Handy–Bessis bounds for the well 0.1x⁴ − 10x

A particle on the whole line has H = ½p² + V, with V = 0.1x⁴ − 10x and ħ = m = 1. Bound the lowest level, E₀.

Bounds, including derived ones, are rounded outwards (lower ones down, upper ones up). Widths come from the printed numbers.

The lowest state has no node, so μₜ = ∫xᵗψ dx are the moments of a positive measure. For a test function h, (H − E)h = R with
  R = −0.5h″ + (0.1x⁴ − 10x − E)h.
At E = E₀, ∫Rψ dx = 0. Taking h = xᵗ gives
  0.1μₜ₊₄ − 10μₜ₊₁ − Eμₜ − 0.5t(t − 1)μₜ₋₂ = 0
With μ₀ = 1, in terms of E, μ₁, μ₂ and μ₃,
  μ₄ = 10E + 100μ₁
  μ₅ = 10Eμ₁ + 100μ₂
  μ₆ = 10 + 10Eμ₂ + 100μ₃
  μ₇ = 1000E + 10030μ₁ + 10Eμ₃

Their Hankel matrix must be positive. For instance,
  μ₂μ₄ − μ₃² = 10Eμ₂ + 100μ₁μ₂ − μ₃² ≥ 0
  μ₄μ₆ − μ₅² = 100E + 1000μ₁ + 100E²μ₂ + 1000Eμ₃ − 100E²μ₁² − 1000Eμ₁μ₂ + 10000μ₁μ₃ − 10000μ₂² ≥ 0
Where that fails, some h has R > 0, which the integral above forbids at E₀. At E = −21.2,
  h = x⁴ − 12x³ + 50x² − 84.3x + 51
  h″ = 12x² − 72x + 100
  R = 0.1x⁸ − 1.2x⁷ + 5x⁶ − 18.43x⁵ + 146.3x⁴ − 754.4x³ + 1897x² − 2261.16x + 1031.2
R is positive, with minimum 0.24 at x ≈ 2.91. As h > 0 too, the local energy E + R/h exceeds E, and E₀ > −21.2 (Barta).
At E = −19.4,
  h = x⁶ − 17x⁵ + 115x⁴ − 393x³ + 713x² − 657.7x + 246.8
  h″ = 30x⁴ − 340x³ + 1380x² − 2358x + 1426
  R = 0.1x¹⁰ − 1.7x⁹ + 11.5x⁸ − 49.3x⁷ + 260.7x⁶ − 1545.57x⁵ + 6170.68x⁴ − 14584.2x³ + 19719.2x² − 14048.38x + 4074.92
R is positive, with minimum 0.23 at x ≈ 2.29. Here h changes sign at x ≈ 1.94 and 4.00. Kept only where h < 0, so that hR < 0, the test function is a trial state of energy below E, so E₀ < −19.4.
The table has the best bounds found as more moments are used, each with an exactly checked h. Diagonalization guides the search for E. The interval's width is relative to the first excitation energy, E₁ − E₀ ≈ 3.13.

moments up to | matrix size | E₀ | width | seconds
x⁴ | 3 | ≥ −22.0 | — | 0.02
x⁶ | 4 | ≥ −22.0 | — | 0.02
x⁸ | 5 | ≥ −21.0 | — | 0.02
x¹⁰ | 6 | [−21.0, −19.7] | 0.42 | 0.03
x¹² | 7 | [−20.52, −19.85] | 0.21 | 0.02
x¹⁴ | 8 | [−20.47, −20.23] | 0.077 | 0.03
x¹⁶ | 9 | [−20.385, −20.28] | 0.034 | 0.04
x²⁰ | 11 | [−20.350, −20.333] | 0.0054 | 0.06
x²⁴ | 13 | [−20.3410, −20.3384] | 8.3×10⁻⁴ | 0.1
x²⁸ | 15 | [−20.33937, −20.33898] | 1.2×10⁻⁴ | 0.1
x³² | 17 | [−20.339158, −20.339099] | 1.9×10⁻⁵ | 0.2
x⁴⁰ | 21 | [−20.3391354, −20.3391340] | 4.5×10⁻⁷ | 0.4

Any positive factor may multiply both the measure and the test function, which changes the recursion. With moments up to x¹⁴, and factors scaled to the diagonalized state's size:

factor | E₀ | width
exp(−0.01x²) | [−20.46, −20.22] | 0.077
exp(−0.03x²) | [−20.44, −20.21] | 0.073
exp(−0.08x²) | [−20.40, −20.19] | 0.067

With the factor exp(−0.08x²),
  R = −0.5h″ + 0.16xh′ + (0.1x⁴ − 0.0128x² − 10x + 0.08 − E)h
  0.1μₜ₊₄ − 0.0128μₜ₊₂ − 10μₜ₊₁ + [0.08(2t + 1) − E]μₜ − 0.5t(t − 1)μₜ₋₂ = 0
At E = −20.9,
  h = x⁶ − 10x⁵ + 30x⁴ − 20x³ − 92x + 135
  h′ = 6x⁵ − 50x⁴ + 120x³ − 60x² − 92
  h″ = 30x⁴ − 200x³ + 360x² − 120x
  R = 0.1x¹⁰ − x⁹ + 2.9872x⁸ − 11.872x⁷ + 121.556x⁶ − 526.744x⁵ + 847.1x⁴ − 328.0224x³ + 738.272x² − 3234.88x + 2832.3
R is positive, with minimum 0.96 at x ≈ 2.89. Also h > 0, so E₀ > −20.9.
At E = −20,
  h = x⁸ − 17x⁷ + 116x⁶ − 410x⁵ + 830x⁴ − 1086x³ + 1153x² − 1066x + 536.8
  h′ = 8x⁷ − 119x⁶ + 696x⁵ − 2050x⁴ + 3320x³ − 3258x² + 2306x − 1066
  h″ = 56x⁶ − 714x⁵ + 3480x⁴ − 8200x³ + 9960x² − 6516x + 2306
  R = 0.1x¹² − 1.7x¹¹ + 11.5872x¹⁰ − 50.7824x⁹ + 272.8752x⁸ − 1623.752x⁷ + 6617.316x⁶ − 16596.4992x⁵ + 26356.5216x⁴ − 29744.5152x³ + 29194.32896x² − 23685.84x + 9625.944
R is positive, with minimum 0.25 at x ≈ 3.39. Here h changes sign at x ≈ 1.82 and 3.99, so E₀ < −20.

moments up to | E₀ with this factor | width | seconds
x⁴ | ≥ −22.0 | — | 0.01
x⁶ | [−21.8, 10.5] | 10 | 0.03
x⁸ | [−21.1, −12.4] | 2.8 | 0.03
x¹⁰ | [−20.72, −19.2] | 0.49 | 0.03
x¹² | [−20.59, −20.12] | 0.15 | 0.03
x¹⁴ | [−20.40, −20.19] | 0.067 | 0.04
x¹⁶ | [−20.40, −20.318] | 0.026 | 0.05
x²⁰ | [−20.347, −20.3351] | 0.0038 | 0.08
x²⁴ | [−20.3398, −20.3381] | 5.4×10⁻⁴ | 0.1
x²⁸ | [−20.33920, −20.33897] | 7.3×10⁻⁵ | 0.2
x³² | [−20.339147, −20.339116] | 9.9×10⁻⁶ | 0.2
x⁴⁰ | [−20.33913524, −20.33913467] | 1.8×10⁻⁷ | 0.5

Let E* be the lowest level for V = 0.1x⁴ − 5x. With test functions exp(−0.08x²) h,
  R = −0.5h″ + 0.16xh′ + (0.1x⁴ − 0.0128x² − 5x + 0.08 − E)h
  0.1μₜ₊₄ − 0.0128μₜ₊₂ − 5μₜ₊₁ + [0.08(2t + 1) − E]μₜ − 0.5t(t − 1)μₜ₋₂ = 0
  μ₄ = −0.8 + 10E + 50μ₁ + 0.128μ₂
  μ₅ = −2.4μ₁ + 10Eμ₁ + 50μ₂ + 0.128μ₃
  μ₆ = (154650 + 20000E + 100000μ₁ − 62244μ₂ + 156250Eμ₂ + 781250μ₃)/15625
At E = −8.2,
  h = x⁴ − 10x³ + 33x² − 40x + 20
  h′ = 4x³ − 30x² + 66x − 40
  h″ = 12x² − 60x + 66
  R = 0.1x⁸ − x⁷ + 3.2872x⁶ − 8.872x⁵ + 60.4976x⁴ − 252.088x³ + 477.544x² − 407.6x + 132.6
R is positive, with minimum 0.46 at x ≈ 2.37. Also h > 0, so E* > −8.2.
At E = −6.3,
  h = x⁶ − 15x⁵ + 83x⁴ − 205x³ + 230x² − 136x + 46
  h′ = 6x⁵ − 75x⁴ + 332x³ − 615x² + 460x − 136
  h″ = 30x⁴ − 300x³ + 996x² − 1230x + 460
  R = 0.1x¹⁰ − 1.5x⁹ + 8.2872x⁸ − 25.308x⁷ + 104.2776x⁶ − 533.676x⁵ + 1594.316x⁴ − 2404.5592x³ + 1722.4112x² − 504.44x + 63.48
R is positive, with minimum 1.3 at x ≈ 1.48. Here h changes sign at x ≈ 1.13 and 3.31, so E* < −6.3.
Moments up to x⁴⁰ put E* in [−7.44854840, −7.44854793], and E* − E₀ in [12.89058627, 12.89058731].